Stability against breakup of t π⁺ π⁻ π⁻

Four point charges move in continuous three-dimensional space, with H = Σ pᵢ²/2mᵢ + Σᵢ<ⱼ qᵢqⱼ/rᵢⱼ and ħ = 1. Particles 1 to 4 are t, π⁺, π⁻, π⁻, with charges +1, +1, −1, −1 and masses 26.58, 1.321, 1.321, 1.321 in muon masses, so that energies are in muonic hartree. Only Coulomb forces act, and nothing decays. E is the bottom of the spectrum, at zero total momentum, with identical particles symmetric in space. Labels such as 13 name groups of particles. Is there a bound state, and by how much?

All bounds are rounded outwards (lower ones down, upper ones up), with T and the required −V rounded up. Percentages come from the printed numbers and, except the first trial function's, are rounded down.

By the HVZ theorem the continuum starts at the lowest breakup into two fragments. A trial energy proves binding only against lower bounds on those. A fragment with no attraction counts as 0, and a pair with attraction −g/r and ν = 1/mᵢ + 1/mⱼ has −g²/(2ν). Triples are bounded below by a verified local energy (Barta) or by their pairs. Upper bounds come from Gaussians or from their own breakups. Rounded outwards:
13 (t π⁻), 14: g = 1, ν = 1/26.58 + 1/1.321, energy [−0.62923, −0.62922]
23 (π⁺ π⁻), 24: g = 1, ν = 1/1.321 + 1/1.321, energy −0.33025
123 (t π⁺ π⁻), 124: [−0.63002, −0.62922], not shown to be below its pair 13
134 (t π⁻ π⁻): [−0.66561, −0.66235], at least 5.2% below its pair 13
234 (π⁺ π⁻ π⁻): [−0.34790, −0.34610], at least 4.7% below its pair 23

The breakups, up to symmetry, are:
fragments | their charges | energy
13 + 24 | 0, 0 | [−0.95948, −0.95947]
134 + 2 | −1, +1 | [−0.66561, −0.66235]
123 + 4 | +1, −1 | [−0.63002, −0.62922]
234 + 1 | −1, +1 | [−0.34790, −0.34610]
12 + 34 | +2, −2 | 0
The lowest is 13 + 24.

A first trial function is exp(−Σ aᵢⱼrᵢⱼ²), with a₁₃ = a₁₄ = 0.20, a₂₃ = a₂₄ = 0.051 and the rest zero. Its kinetic energy is (3/2)Σaν ≈ (3/2)(2 × 0.20 × 0.7946 + 2 × 0.051 × 1.514) ≈ 0.708. Each ⟨1/r⟩ is √(8/(πΩ)), where Ω is the pair's resistance in a network of conductances aᵢⱼ: Ω₁₂ = 12.30, Ω₁₃ = Ω₁₄ = 4.492, Ω₂₃ = Ω₂₄ = 11.80, Ω₃₄ = 7.968. The potential energy is 0.4550 − 2 × 0.7529 − 2 × 0.4645 + 0.5653 ≈ −1.415. The total, about −0.707, is 26% short of −0.95948.

Sums of such Gaussians, symmetrized and with every aᵢⱼ locally optimized as a random search adds terms, under a growing cap on their widths, give in ball arithmetic the upper bounds U. Margins are relative, and rounded down.
Gaussians | U | margin below −0.95948 | seconds
1 | −0.830 | −13.5% | 0.04
3 | −0.946 | −1.41% | 0.2
8 | −0.987 | 2.86% | 0.5
20 | −1.00245 | 4.47% | 2.1
60 | −1.00530 | 4.77% | 5.6
200 | −1.00554 | 4.80% | 22

U first passes −0.95948 with eight Gaussians. The system is bound, by at least 0.0460. A separate splitting of H into triples gives E ≥ −1.1540, so the binding energy is at most 0.195.

In the last trial state (⟨1/r⟩ is rounded so as to raise the energy, and ⟨r⟩ is uncertified):
pairs | qᵢqⱼ | ⟨1/r⟩ | ⟨r⟩ | ⟨r⟩ of the pair alone
12 | +1 | 0.44092 | 2.90 | –
13, 14 | −1 | 0.91302 | 1.86 | 1.19
23, 24 | −1 | 0.54523 | 2.70 | 2.27
34 | +1 | 0.46452 | 2.86 | –
Its potential energy is thus V ≤ −2.0110, and its kinetic energy is found to be T ≤ 0.92468/m₁ + 0.23624/m₂ + 0.52307/m₃ + 0.52307/m₄. For other masses the same state, best dilated, gives E ≤ −V²/(4T). That proves binding if it's below each breakup whose fragments don't have opposite charges, since a 1/r tail binds any that do. For example:
change | T | E ≤ | those breakups ≥ | verdict
m₁ × 0.8 | 1.0143 | −0.9967 | −0.9522 (13 + 24) | bound
m₁ × 1.25 | 0.99860 | −1.0124 | −0.9655 (13 + 24) | bound
m₂ × 0.8 | 1.0503 | −0.9626 | −0.9228 (13 + 24) | bound
m₂ × 1.25 | 0.96979 | −1.0425 | −0.9962 (13 + 24) | bound
m₃ × 0.8 | 1.1046 | −0.9152 | −0.9228 (14 + 23) | undecided
m₃ × 1.25 | 0.92637 | −1.0913 | −1.1076 (13 + 24) | undecided
m₃ and m₄ × 0.8 | 1.2036 | −0.8400 | −0.8018 (13 + 24) | bound
m₃ and m₄ × 1.25 | 0.84717 | −1.1934 | −1.1443 (13 + 24) | bound
At the original masses it's enough that −V ≥ 1.9646 > √(4 × 1.0056 × 0.95948). The repulsions add up to at most 0.9055 and can only raise thresholds, so they could all be 5.1% stronger.

Suppose that only one level of the trial state's symmetry lay below ρ = −0.95948, which isn't proved. With the state's variance of 0.0212 and ρ − U ≥ 0.0460, Temple's inequality would give E ≥ −1.0055422 − 0.0212/0.0460 ≥ −1.467, no better than −1.1540. A further calculation, which weights the residual by the inverse kinetic energy (Lehmann and Goerisch), would give −1.005981. Without the hypothesis, this shows only that some level lies between that value and ρ.